Four particles of charge −1 and four of charge 1 in a parabolic dot, at coupling 0.19

In the 3D continuum and in oscillator units, H = Σ (pᵢ² + rᵢ²)/2 + 0.19Σ qᵢqⱼ/rᵢⱼ, with each pair counted once, q = −1 for four particles and q = 1 for four, and no exchange symmetry imposed. Bound the lowest energy E.

Final and intermediate bounds are rounded outwards (lower ones down, upper ones up). Gaps come from the printed numbers.

1. Hall and Post's identity. Σ pᵢ² = ((Σ pᵢ)² + Σ (pᵢ − pⱼ)²)/8, and the same holds for positions. A pair has r = rᵢⱼ, −i∇ = (pᵢ − pⱼ)/2 and g = 4qᵢqⱼ times the coupling. H is the centre of mass, at 3/2, plus 1/4 of a sum over pairs of h = −∇² + r²/4 + g/r, with g = 0.76 for six −− pairs, 0.76 for six ++ pairs and −0.76 for 16 +− pairs. Replacing each h by its lowest level bounds E from below. That is an s level, so only s levels count here. At g = 0 the first two are 3/2 and 7/2. In the first, ⟨1/r⟩ = √(2/π), which is between 0.79788 and 0.79789, ⟨r⟩ is twice that, and 1/r has the variance 1 − 2/π < 0.3634.

2. Shared kinetic energy and Bazley. An attraction can take a share t of the kinetic energy, which makes a hydrogen atom at −g²/(4t) and leaves an oscillator scaled by √(1 − t). By Cauchy–Schwarz, a repulsion lifts the lowest level by at least g/⟨r⟩, up to the next s level (Bazley).
g = 0.76: h ≥ 1.5 + min(0.76/(2·0.79789), 2) ≥ 1.9762
g = −0.76: h ≥ 1.5·√0.6 − 0.76²/(4·0.4) ≥ 0.8008
So E ≥ 3/2 + 3·1.9762 + 4·0.8008 ≥ 10.631.

3. Temple's inequality. In the ground state at g = 0, h has the mean 3/2 + g√(2/π) and the variance g²(1 − 2/π). If the mean is below the second s level, the lowest is at least mean − variance/(second − mean). A repulsion only raises levels, and for an attraction, Weyl's inequality bounds the second s level by the oscillator's second plus the atom's first.
g = 0.76: the second s level is at least 3.5, and the mean is between 2.1063 and 2.1064, so h ≥ 2.1063 − 0.3634·0.76²/(3.5 − 2.1064) ≥ 1.9556, and step 2's value stays.
g = −0.76: the second s level is at least 3.5·√0.73 − 0.76²/(4·0.27) ≥ 2.455, and the mean is between 0.8936 and 0.8937, so h ≥ 0.8936 − 0.3634·0.76²/(2.455 − 0.8937) ≥ 0.7591, and step 2's value stays.
So Temple's inequality gains nothing here.

4. A squeezed Gaussian. Any state's mean energy bounds E from above. Take the ground state without charges, and multiply the variance of each relative (Jacobi) mode by some u, which makes its energy 0.75(u + 1/u). A pair whose variance is multiplied by s has ⟨1/r⟩ = √(2/π)/√s. A like pair has its group's factor. The variance of a +− pair comes from each particle's offset from its group's centre, with the share (n − 1)/(2n) for a group of n, and the rest from the centres' separation. Take u = 1 for the three modes within the negative charges, 1 for the three modes within the positive charges and 0.8 for the motion of one sign against the other. A +− pair's variance is then multiplied by 3/8 + 3/8 + (1/4)·0.8 = 0.95.
The relative oscillators give 0.75·(3·(1 + 1) + 3·(1 + 1) + 0.8 + 1/0.8) = 10.5375, and the charges 0.19·√(2/π)·(6 + 6 − 16/√0.95) ≤ −0.6694. So E ≤ 3/2 + 10.5375 − 0.6694 ≤ 11.369.

Result: 10.631 ≤ E ≤ 11.369. The gap is 30.4% of the attraction in the free ground state, 16·0.19·√(2/π) ≈ 2.43. So the charges lower the energy from 12.

Second case. H = Σ (pᵢ² + rᵢ²)/2 + 0.25Σ qᵢqⱼ/rᵢⱼ, with each pair counted once, q = −1 for four particles and q = 1 for four, and no exchange symmetry imposed.

1. Hall and Post's identity. H is the centre of mass, at 3/2, plus 1/4 of a sum over pairs of h = −∇² + r²/4 + g/r, with g = 1 for six −− pairs, 1 for six ++ pairs and −1 for 16 +− pairs.

2. Shared kinetic energy and Bazley.
g = 1: h ≥ 1.5 + min(1/(2·0.79789), 2) ≥ 2.1266
g = −1: h ≥ 1.5·√0.5 − 1²/(4·0.5) ≥ 0.5606
So E ≥ 3/2 + 3·2.1266 + 4·0.5606 ≥ 10.122.

3. Temple's inequality.
g = 1: the second s level is at least 3.5, and the mean is between 2.2978 and 2.2979, so h ≥ 2.2978 − 0.3634·1²/(3.5 − 2.2979) ≥ 1.9954, and step 2's value stays.
g = −1: the second s level is at least 3.5·√0.66 − 1²/(4·0.34) ≥ 2.108, and the mean is between 0.7021 and 0.7022, so h ≥ 0.7021 − 0.3634·1²/(2.108 − 0.7022) ≥ 0.4435, and step 2's value stays.
So Temple's inequality gains nothing here.

4. A squeezed Gaussian. Take u = 1 for the three modes within the negative charges, 1 for the three modes within the positive charges and 0.8 for the motion of one sign against the other. A +− pair's variance is then multiplied by 3/8 + 3/8 + (1/4)·0.8 = 0.95.
The relative oscillators give 0.75·(3·(1 + 1) + 3·(1 + 1) + 0.8 + 1/0.8) = 10.5375, and the charges 0.25·√(2/π)·(6 + 6 − 16/√0.95) ≤ −0.8807. So E ≤ 3/2 + 10.5375 − 0.8807 ≤ 11.157.

Result: 10.122 ≤ E ≤ 11.157. The gap is 32.4% of the attraction in the free ground state, 16·0.25·√(2/π) ≈ 3.19. So the charges lower the energy from 12.

Third case. H = Σ (pᵢ² + rᵢ²)/2 + 0.35Σ qᵢqⱼ/rᵢⱼ, with each pair counted once, q = −1 for four particles and q = 1 for four, and no exchange symmetry imposed.

1. Hall and Post's identity. H is the centre of mass, at 3/2, plus 1/4 of a sum over pairs of h = −∇² + r²/4 + g/r, with g = 1.4 for six −− pairs, 1.4 for six ++ pairs and −1.4 for 16 +− pairs.

2. Shared kinetic energy and Bazley.
g = 1.4: h ≥ 1.5 + min(1.4/(2·0.79789), 2) ≥ 2.3773
g = −1.4: h ≥ 1.5·√0.4 − 1.4²/(4·0.6) ≥ 0.1320
So E ≥ 3/2 + 3·2.3773 + 4·0.1320 ≥ 9.159.

3. Temple's inequality.
g = 1.4: the second s level is at least 3.5, and the mean is between 2.6170 and 2.6171, so h ≥ 2.6170 − 0.3634·1.4²/(3.5 − 2.6171) ≥ 1.8102, and step 2's value stays.
g = −1.4: the second s level is at least 3.5·√0.55 − 1.4²/(4·0.45) ≥ 1.506, and the mean is between 0.3829 and 0.3830, so h ≥ 0.3829 − 0.3634·1.4²/(1.506 − 0.3830) ≥ −0.2514, and step 2's value stays.
So Temple's inequality gains nothing here.

4. A squeezed Gaussian. Take u = 1 for the three modes within the negative charges, 1 for the three modes within the positive charges and 0.74 for the motion of one sign against the other. A +− pair's variance is then multiplied by 3/8 + 3/8 + (1/4)·0.74 = 0.935.
The relative oscillators give 0.75·(3·(1 + 1) + 3·(1 + 1) + 0.74 + 1/0.74) ≤ 10.5686, and the charges 0.35·√(2/π)·(6 + 6 − 16/√0.935) ≤ −1.2697. So E ≤ 3/2 + 10.5686 − 1.2697 ≤ 10.799.

Result: 9.159 ≤ E ≤ 10.799. The gap is 36.7% of the attraction in the free ground state, 16·0.35·√(2/π) ≈ 4.47. So the charges lower the energy from 12.